Four strictly correlated electrons in a row of two Gaussian dots

On a continuous line, the density ρ is a sum of normalized peaks, with weights 1 for exp(−0.25x²) and 3 for exp(−0.5(x − 3)²). Pairs at distance d repel with w = exp(−d/5)/d. V is the least mean repulsion of any plan, a joint distribution of the four positions with density ρ.

Bounds on the repulsion are rounded outwards (lower ones down, upper ones up), but the terms of a sum to the nearest. Gaps come from the printed numbers.

Let N(x) be the mean number to the left of x. For falling, convex w, Seidl's plan is optimal (Colombo, De Pascale and Di Marino): draw t uniformly from (0, 1), and put the electrons where N(x) = t, t + 1, t + 2 and t + 3. It keeps the count in every interval as steady as whole numbers allow. Here the electrons' territories meet at x = 1.39, 2.60 and 3.44.

To bound its energy, cut t into K equal slices. Since w is convex, a pair's mean repulsion in a slice is at least w at its mean distance (Jensen), and at most the chord of w there, drawn across all distances that the positions' ranges allow (w at the least, if they are unbounded). For K = 5, with the chords from unrounded positions:
t | ranges of the positions | mean positions | repulsion ≥ | ≤
0 to 0.2 | −∞ to −1.19, 1.39 to 1.74, 2.60 to 2.77, 3.44 to 3.63 | −1.98, 1.57, 2.68, 3.53 | 0.138 + 0.084 + 0.060 + 0.722 + 0.345 + 0.993 ≥ 2.34 | 2.62
0.2 to 0.4 | −1.19 to −0.36, 1.74 to 2.00, 2.77 to 2.93, 3.63 to 3.85 | −0.75, 1.87, 2.85, 3.73 | 0.226 + 0.135 + 0.091 + 0.839 + 0.371 + 0.953 ≥ 2.61 | 2.76
0.4 to 0.6 | −0.36 to 0.32, 2.00 to 2.23, 2.93 to 3.10, 3.85 to 4.11 | −0.016, 2.117, 3.014, 3.974 | 0.306 + 0.180 + 0.113 + 0.932 + 0.371 + 0.860 ≥ 2.76 | 2.92
0.6 to 0.8 | 0.32 to 0.92, 2.23 to 2.42, 3.10 to 3.26, 4.11 to 4.50 | 0.63, 2.32, 3.18, 4.29 | 0.422 + 0.235 + 0.131 + 0.979 + 0.342 + 0.722 ≥ 2.83 | 3.01
0.8 to 1 | 0.92 to 1.39, 2.42 to 2.60, 3.26 to 3.44, 4.50 to ∞ | 1.171, 2.511, 3.349, 4.941 | 0.571 + 0.297 + 0.125 + 1.009 + 0.253 + 0.457 ≥ 2.71 | 3.28

Averaging over the slices, with the last upper bound standing for V in gap/V:
K | V ≥ | V ≤ | gap/V | time
1 | 2.50 | no bound | – | 0.01 s
2 | 2.61 | 4.44 | 69% | 0.01 s
5 | 2.650 | 2.918 | 10% | 0.03 s
20 | 2.6651 | 2.6864 | 0.80% | 0.08 s
100 | 2.66638 | 2.66798 | 0.060% | 0.3 s
500 | 2.666491 | 2.666655 | 0.0062% | 2 s

The dual certificate is the Kantorovich potential u, whose slope at x is the leftward force from the other electrons when one is at x. With u(−∞) = 0, uncertified and from unrounded positions:
x | ρ | N(x) | the others | u′ | u
−3 | 0.030 | 0.017 | 1.4, 2.6, 3.5 | 0.08 | 0.20
−2.5 | 0.059 | 0.039 | 1.5, 2.6, 3.5 | 0.10 | 0.24
−2 | 0.10 | 0.079 | 1.5, 2.7, 3.5 | 0.13 | 0.29
−1.5 | 0.16 | 0.144 | 1.7, 2.7, 3.6 | 0.16 | 0.37
−1 | 0.22 | 0.240 | 1.8, 2.8, 3.7 | 0.21 | 0.46
−0.5 | 0.27 | 0.363 | 2.0, 2.9, 3.8 | 0.27 | 0.57
0 | 0.30 | 0.504 | 2.1, 3.0, 4.0 | 0.35 | 0.73
0.5 | 0.32 | 0.657 | 2.3, 3.1, 4.2 | 0.49 | 0.94
1 | 0.38 | 0.829 | 2.4, 3.3, 4.6 | 0.70 | 1.23
1.5 | 0.55 | 1.056 | −2.2, 2.6, 3.5 | 0.92 | 1.65
2 | 0.83 | 1.397 | −0.4, 2.9, 3.8 | 1.25 | 2.19
2.5 | 1.1 | 1.887 | 1.1, 3.3, 4.8 | 1.06 | 2.82
3 | 1.2 | 2.483 | −0.1, 2.1, 3.9 | −0.21 | 3.02
3.5 | 1.1 | 3.068 | −2.1, 1.5, 2.7 | −1.65 | 2.56
4 | 0.73 | 3.522 | 0.1, 2.1, 3.0 | −1.38 | 1.79
4.5 | 0.39 | 3.799 | 0.9, 2.4, 3.3 | −0.92 | 1.22
5 | 0.16 | 3.932 | 1.2, 2.5, 3.4 | −0.57 | 0.85
5.5 | 0.053 | 3.981 | 1.4, 2.6, 3.4 | −0.37 | 0.62

Moving the peaks, with their shapes fixed (K = 200):
centres | V ≥ | V ≤
0, 1.5 | 3.47923 | 3.47998
0, 2.25 | 3.04114 | 3.04179
0, 4.5 | 2.23325 | 2.23377
0, 6 | 2.06037 | 2.06087